Lower bounds from smaller clusters, for an exciton on a neutral donor with hole mass 3 and electron masses 2 and 1 in a plane

Four point charges move in a continuous plane, with H = Σ pᵢ²/2mᵢ + Σᵢ<ⱼ qᵢqⱼ/rᵢⱼ and ħ = 1. Particles 1 to 4 have charges +1, +1, −1, −1 and masses ∞, 3, 2, 1. E is the bottom of the spectrum. Labels such as 13 name groups of particles. Bound E by splitting H.

Bounds are rounded outwards (lower ones down, upper ones up). Gaps, and percentages of them, come from the printed numbers.

If H is split into pieces, E is at least the sum of their ground energies. An attraction −g/r with kinetic energy νk²/2, where the momentum k is conjugate to the separation, has the ground energy −2g²/ν. An isolated pair has ν = 1/mᵢ + 1/mⱼ:
attracting pairs | g | ν | energy alone
13 | 1 | 0.5 | −4
14 | 1 | 1 | −2
23 | 1 | 5/6 | −2.4
24 | 1 | 4/3 | −1.5

Drop the repulsions (12, 34) and divide each particle's kinetic energy equally among its attractions. Rounded down, the pairs get ν₁₃ = 0.25; ν₁₄ = 0.5; ν₂₃ = 5/12; ν₂₄ = 2/3, so E ≥ −2[1/0.25 + 1/0.5 + 1/(5/12) + 1/(2/3)] = −19.800. Better, particle 2 gives all to 23; 3 gives 0.83 to 13 and 0.17 to 23; 4 gives 0.5 to 14 and 0.5 to 24. Then ν₁₃ = 0.415; ν₁₄ = ν₂₄ = 0.5; ν₂₃ = 0.4183, and E ≥ −2[1/0.415 + 2 × 1/0.5 + 1/0.4183] ≥ −17.601.

Any combination Σcₙpₙ with cⱼ − cᵢ = 1 (and c₁ = 0) is conjugate to the separation of i and j. A semidefinite program picks
k₁₃ = 0.28p₂ + p₃ + 0.093p₄, ν₁₃ = 0.411
k₁₄ = 0.15p₂ + 0.037p₃ + p₄, ν₁₄ = 0.651
k₂₃ = −0.61p₂ + 0.39p₃ − 0.153p₄, ν₂₃ = 0.559
k₂₄ = −0.326p₂ − 0.059p₃ + 0.674p₄, ν₂₄ = 0.731
To three decimals, Σνk² is 0.333p₂² + 0.499p₃² + p₄², and twice the kinetic energy is 0.333p₂² + 0.5p₃² + p₄². Unrounded, the latter minus the former is positive semidefinite. So E ≥ −2[1/0.411 + 1/0.651 + 1/0.559 + 1/0.731] ≥ −14.253.

A triple can also keep part of a repulsion. Each takes a positive part of the kinetic form, which fixes its three ν (rounded here, with their shares of the isolated values; the rest of each is spent in triples that lack that pair). Its energy is at least inf (hφ)/φ for its Hamiltonian h and any φ > 0 (Barta). Here log φ is a polynomial of 255 terms in compactified distances, and Bernstein expansions verify the infimum. With optimized shares:
134: potential −0.46/r₁₃ − 0.66/r₁₄ + 0.66/r₃₄, with ν₁₃ = 0.2095 (42%), ν₁₄ = 0.4139 (41%), ν₃₄ = 0.4388 (29%). Its pair 14 alone would have −2.105, and the triple is above −2.1361.
234: potential −0.23/r₂₃ − 0.49/r₂₄ + 0.34/r₃₄, with ν₂₃ = 0.1679 (20%), ν₂₄ = 0.4861 (36%), ν₃₄ = 0.1173 (7.8%). Its pair 24 alone would have −0.9879, and the triple is above −1.0063.
123: potential −0.54/r₁₃ − 0.77/r₂₃ + 0.75/r₁₂, with ν₁₃ = 0.2857 (57%), ν₂₃ = 0.5557 (67%), ν₁₂ = 0.0922 (28%). Its pair 23 alone would have −2.134, and the triple is above −2.4030.
124: potential −0.34/r₁₄ − 0.51/r₂₄ + 0.25/r₁₂, with ν₁₄ = 0.4466 (45%), ν₂₄ = 0.6073 (46%), ν₁₂ = 0.0337 (10%). Its pair 24 alone would have −0.8566, and the triple is above −1.2615, by a smaller φ of 71 terms.
So E ≥ −2.1361 − 1.0063 − 2.4030 − 1.2615 ≥ −6.807.

From above, 200 correlated Gaussians give E ≤ −5.751, in ball arithmetic. Relative to that energy:
pieces | E ≥ | gap | seconds
pairs, equal shares | −19.800 | 244% | –
pairs, tuned shares | −17.601 | 206% | –
pairs, mixed momenta | −14.253 | 148% | 0.04
triples | −6.807 | 18% | 300
Thus −6.807 ≤ E ≤ −5.751, from the row for triples. Triples close 88% of the gap that pairs leave.

The rest is uncertified. The triples' own trial energies add up to −6.628, so up to about 17% of their gap comes from bounding them, and the rest from the splitting. With the repulsions dropped, the best triples would give about −13.5. In the Gaussian state the repulsion is 2.10 (12) and 1.95 (34), or 48% of the pairs' gap of 8.502. Each triple's mean in that state exceeds its bound. The last column is the loss, relative to |E|, of the best splitting without that triple and its copies.
triple | mean | excess, over all copies | loss without it
134 | −1.8071 | 0.3290 | 15%
234 | −0.7251 | 0.2812 | 7.9%
123 | −2.2120 | 0.1910 | 34%
124 | −1.0071 | 0.2544 | 5.0%

The relaxations' optimal ⟨1/r⟩, beside the Gaussian state's:
pairs | coupling | pairs' optimum | triples' optimum | Gaussians
12 | +1 | dropped | 2.0 | 2.10
13 | −1 | 9.73 | 6.4 | 7.18
14 | −1 | 6.14 | 3.3 | 2.58
23 | −1 | 7.16 | 3.6 | 2.88
24 | −1 | 5.47 | 3.3 | 2.92
34 | +1 | dropped | 1.4 | 1.95